Frustrating spins 1/2 and 1 on a polyhedron of 8 triangles and 2 quadrilaterals

Sites 1, 3, 5, 7 have spin s = 1/2; sites 2, 4, 6, 8 have spin s = 1. H = Σ J Sᵢ·Sⱼ over 16 bonds:
J = 2 on 1–4, 3–4, 5–6, 6–7
J = 1 on 2–4, 3–6, 4–5, 6–8
J = x on 1–2, 1–3, 2–3, 2–8, 4–6, 5–7, 5–8, 7–8
As x rises from 0, bound the first point x* at which the ground state's total spin changes.

Bounds are rounded outwards (lower ones down, upper ones up), and the intercepts and slopes of the states' lines are rounded up. Percentages come from the printed bounds.

Write H = A + xB. For x ≤ 0, Lieb–Mattis applies to the sublattices {1,2,3,5,7,8} and {4,6}, of spins 4×1/2 + 2×1 = 4 and 2×1 = 2, so S = 2. Let E be the lowest energy with S = 2, and F that of the other 6 sectors. Certified diagonalization (<0.1 s) gives, at x = 0:
S | multiplets | energy ≥ | slope ⟨B⟩ ≤
0 | 30 | −9.148 | 0.203
1 | 72 | −9.484 | 1.434
2 | 76 | −9.903 | 3.833
3 | 52 | −7.161 | 3.963
4 | 24 | −3.611 | 3.921
5 | 7 | 1.176 | 4.221
The one sector left out has energy ≥ 6.999.

Split B into solvable pieces, with S(…) summing spins:
  0.5 S(1,2,3)² ≥ 0; likewise S(5,7,8)²
  S₂·S₈ ≥ −1×(1 + 1) = −2
  S₄·S₆ ≥ −1×(1 + 1) = −2
Subtract the squares' s(s+1) terms, 2×0.75 + 1×2 = 3.5. So B ≥ −2 − 2 − 3.5 = −7.5. By Weyl, F ≥ −9.484 − 7.5x while E's state at x = 0 gives E ≤ −9.902 + 3.833x, so x* ≥ 0.418/11.333 ≥ 0.0368.

E and F are concave, so they lie above their chords and below their states' lines ⟨A⟩ + x⟨B⟩. The spin holds while one of E's lines is under F's chords, and has changed once one of F's lines is under E's chords. A coarse scan first finds the spin changed at x = 0.5, so start there.
x = 0.5: E ≥ −8.122 with line −9.716 + 3.19x, and F ≥ −9.236 (S = 0) with line −8.963 − 0.543x.
  −9.902 + 3.833x minus F's chord is −0.418 at 0 and 1.2505 at 0.5, so x* ≥ 0.5×0.418/1.6685 ≥ 0.125.
  S = 1's line from x = 0, −9.483 + 1.434x, minus E's chord is 0.42 at 0 and −0.644 at 0.5, so x* ≤ 0.5×0.42/1.064 ≤ 0.198.
x = 0.15: E ≥ −9.338 with line −9.892 + 3.699x, and F ≥ −9.288 (S = 1) with line −9.464 + 1.185x.
  [0, 0.15] is safe: at worst, at 0.15, −9.337 < −9.288.
  −9.892 + 3.699x minus F's chord is −0.04915 at 0.15 and 1.1935 at 0.5, so x* ≥ 0.15 + 0.35×0.04915/1.24265 ≥ 0.1638.
  −9.464 + 1.185x minus E's chord is 0.05175 at 0.15 and −0.7495 at 0.5, so x* ≤ 0.15 + 0.35×0.05175/0.80125 ≤ 0.1727.
x = 0.175: E ≥ −9.2452 with line −9.8879 + 3.673x, and F ≥ −9.2581 (S = 1) with line −9.4585 + 1.1459x.
  −9.8879 + 3.673x minus F's chord is −0.04895 at 0.15 and 0.012975 at 0.175, so x* ≥ 0.15 + 0.025×0.04895/0.061925 ≥ 0.1697.
  −9.4585 + 1.1459x minus E's chord is 0.051385 at 0.15 and −0.0127675 at 0.175, so x* ≤ 0.15 + 0.025×0.051385/0.0641525 ≤ 0.1701.

So 0.1697 ≤ x* ≤ 0.1701. The width is 0.24% of the lower end, and Weyl's bound reached 22% of that end. To first order in x, S = 1 would cross at (−9.484 + 9.903)/(3.833 − 1.434) ≈ 0.175. Classical spins start to cant near 0.192. Further diagonalization finds a ground state with S = 1 at x = 0.171; S = 0 at x = 0.5, 1, 1.5, 2, 3, 5 and 10.